9 repelling beads joined by 15 springs

Classical beads a to i move in three dimensions. Each of the springs ab, ac, ai, bc, bi, cd, ce, de, df, ef, fg, fh, gh, gi, hi has the energy r²/2, and each of the 36 pairs of beads adds 1/r³, r being their distance. Springs can cross. Enclose the lowest energy E₀.

Bounds are rounded outwards (lower ones down, upper ones up), the best c down, and energies in other dimensions up. Unless stated otherwise, gaps come from the printed bounds.

For any w > 0, 1/r³ ≥ m(w) − wr²/2 with m = (5/2)(w/3)^(3/5), and equality at w = 3/r⁵. Giving each pair a weight w leaves Σ m(w) plus a quadratic form in the positions, with the matrix Ω = L − L(w), where L is the springs' graph Laplacian and L(w) that of the weights. So Ω ⪰ 0 proves E₀ ≥ Σ m(w).

Equal weights. The degrees are 3, 3, 4, 3, 3, 4, 3, 3, 4, and det(λ − L) = λ(λ − 4)³(λ − 6)(λ² − 6λ + 6)². Its lowest nonzero root, 1.2679, must cover the eigenvalue 9w of L(w), so w = 0.1408 (rounded down) and E₀ ≥ 14.35.

Paths. There are 15, 15, 6 pairs at graph distances D = 1, 2, 3. Try w = c/D⁵. By Cauchy–Schwarz a pair's r² is at most D times the sum of r² along a shortest path, so it loads each spring there by c/D⁴, shared equally among such paths. The loads, divided by c, are
ac ai bc bi cd ce df ef fg fh gi hi: 1 + (5/2)/16 + (3/2)/81 = 1.1748
ab de gh: 1
Loads up to 1 keep Ω ⪰ 0, so c ≈ 0.8512. The unrounded c gives m ≈ 1.1741, 0.1468, 0.0435 and E₀ ≥ 20.07. Testing Ω directly allows c = 0.876, for 20.42.

Free weights. E is convex in the Gram matrix of the beads, so its minimum in 8 dimensions is easy to find, and its unrounded distances give the best w, here rounded down.
pairs | D | r | w | m | r in 3D
ab de gh | 1 | 1.204 | 1.18 | 1.4282 | 1.20
ac ai bc bi cd ce df ef fg fh gi hi | 1 | 1.333 | 0.712 | 1.0548 | 1.34
ad ae ag ah bd be bg bh dg dh eg eh | 2 | 2.339 | 0.0428 | 0.1952 | 2.20–2.50
cf ci fi | 2 | 1.916 | 0.116 | 0.3551 | 1.91
af bf cg ch di ei | 3 | 2.440 | 0.0347 | 0.1721 | 2.45
Ω has the diagonal 0.19, 0.19, 0.851, 0.19, 0.19, 0.851, 0.19, 0.19, 0.851, and exact elimination finds only the positive pivots 0.190, 0.02, 0.402, 0.06, 0.02, 0.004, 0.006, 0.003. So E₀ ≥ 21.382. Weights of 14 digits (<0.01 s) give 21.398, and with the best of 150 descents in 3D,
21.398 ≤ E₀ ≤ 21.429.

Relative to the upper bound, the gap is 33% with equal weights, 6.3% with paths, 4.7% with the best c and 0.14% with free weights. The relaxed optimum spans 5 dimensions (numerically), with Σx² = 6.58, 6.58, 0.725, 0.725, 0.725 along its principal axes. The trial has Σx² = 6.65, 6.65, 2.15. Of the gap, from unrounded values, 0.5% is the quadratic form Ω, and the tangents lose 99.5%, led by the rows of ad (97.7%) and ab (1.2%). The best energies found in 1D (44.829) and in 2D (23.925) obey the same bound.